Certifying the spin gap of 1H-azepine in the Hubbard model

The molecule is C₆H₇N, with the SMILES C1=CC=CNC=C1. Its seven heavy atoms, numbered in that order, have one π orbital each, and the seven bonds are 1–2–…–7 and 1–7. The Hamiltonian is H = −t Σ hᵢⱼ + Σ εᵢnᵢ + U Σ nᵢ↑nᵢ↓, where hᵢⱼ = Σσ (c†ᵢσ cⱼσ + h.c.) hops along a bond. Here t = 1 and U = 2, so energies are in units of t. The site energy εᵢ is −2.5 on nitrogen 5, and 0 elsewhere.

For eight π electrons in this finite lattice model, E(S) is the lowest energy with total spin S. Which spin lies lowest, and by how much?

Bounds are rounded outwards (lower ones down, upper ones up). Gaps and percentages come from the rounded numbers.

The Hückel levels are −3.204, −1.690, −1.247, −0.063, 0.445, 1.457 and 1.802, so eight free electrons close a shell below a gap of 0.508. Atom by atom, the frontier orbitals are (0.38, 0.38, −0.36, −0.41, 0.33, −0.41, −0.36) at −0.063 and (0.42, −0.42, −0.23, 0.52, 0, −0.52, 0.23) at 0.445.

S | multiplets | free electrons | E(S) ≤ (numerical eigenvector)
0 | 490 | −12.41 | −8.092
1 | 588 | −11.90 | −7.817
2 | 140 | −9.20 | −5.952
3 | 7 | −5.70 | −3.704

The trial states suggest Δ = E(1) − E(0) ≈ 0.275, but a positive lower bound on Δ needs a lower bound on E(1) above −8.092. We minimize ⟨H⟩ over moments for which ⟨A†B⟩ is a positive semidefinite matrix, and verify the dual solution in interval arithmetic. The sector enters as ⟨A†Z⟩ = 0 for Z = Σnᵢ − 8 and the total Sᶻ − S and S⁺, which annihilate a multiplet's top state. Moments are averaged over the symmetry (1↔2, 3↔7, 4↔6). Rung 0 draws A and B from 1, cᵢσ, nᵢ, nᵢ↑nᵢ↓, cᵢ↑cᵢ↓ and the spins Sᵢ, and each later rung adds a family, all together with adjoints, spin-rotated images and i ↔ j.

rung | added | moments | seconds | E(0) ≥ | E(1) ≥ | Δ ≥ | Δ ≤
0 | – | 89 and 159 | 0.1 | −10.386 | −9.901 | −1.809 | 2.569
1 | nᵢ↓cᵢ↑ on the 7 atoms | 122 and 225 | 0.2 | −8.478 | −8.027 | 0.065 | 0.661
2 | Sᶻᵢcⱼ↑ + S⁻ᵢcⱼ↓ on the 7 bonds | 234 and 459 | 0.4 | −8.213 | −7.914 | 0.178 | 0.396
3 | Sᶻᵢcₖ↑ + S⁻ᵢcₖ↓ on the 7 pairs i, k two bonds apart | 409 and 861 | 1.8 | −8.160 | −7.894 | 0.198 | 0.343
4 | nᵢcⱼ↑ on the 7 bonds | 629 and 1315 | 6.1 | −8.151 | −7.870 | 0.222 | 0.334
5 | c†c and cc on all 21 pairs (the D, Q and G conditions) | 855 and 1930 | 16 | −8.117 | −7.839 | 0.253 | 0.300
6 | c†ⱼ↓cᵢ↑cᵢ↓ on the 7 bonds | 1099 and 2425 | 23 | −8.108 | −7.834 | 0.258 | 0.291

Rung 1 is the first to prove Δ > 0, and the last bracket is 12% as wide as the expected gap. For the other spins, rung 0 without the condition on S⁺ gives E(S) ≥ −7.196 for all S ≥ 2. So the ground state is a singlet, and these bounds put every other spin at least 0.258 higher. Here the sectors are small enough for verified Cholesky factorizations of H − E. With the numerical eigenvectors they give −8.0922 ≤ E(0) ≤ −8.0921 and −7.8179 ≤ E(1) ≤ −7.8178, so 0.2742 ≤ Δ ≤ 0.2744. The differences of each rung's two lower bounds, 0.451, 0.299, 0.266, 0.281, 0.278 and 0.274 from rung 1 on, are only estimates. At rung 5, a rotation-invariant mixture with only ⟨S²⟩ ≥ 2 has 855 moments and gives E(1) ≥ −7.924, a loss of 0.085. Keeping Sᶻ = 1 but dropping the condition on S⁺ gives −7.839, with no loss at these digits.

Some uncertified moments at rung 6, beside the symmetry-averaged trial states', are:

moment | S = 0, optimum | S = 0, trial | S = 1, optimum | S = 1, trial
⟨Sᶻ₁⟩ | 0.000 | 0.000 | 0.166 | 0.167
⟨Sᶻ₃⟩ | 0.000 | 0.000 | 0.066 | 0.061
⟨Sᶻ₄⟩ | 0.000 | 0.000 | 0.237 | 0.239
⟨Sᶻ₅⟩ | 0.000 | 0.000 | 0.064 | 0.064
⟨h₁₂⟩ | 1.455 | 1.480 | 0.922 | 0.914
⟨h₁₇⟩ | 0.805 | 0.783 | 1.246 | 1.256
⟨h₃₄⟩ | 1.532 | 1.556 | 1.117 | 1.123
⟨h₄₅⟩ | 0.561 | 0.552 | 0.762 | 0.759
electrons per orbital at −1.247 | 1.920 | 1.919 | 1.928 | 1.932
electrons per orbital at −0.063 | 1.734 | 1.766 | 1.017 | 1.016
electrons per orbital at 0.445 | 0.274 | 0.243 | 0.989 | 0.990
electrons per orbital at 1.457 | 0.074 | 0.075 | 0.072 | 0.068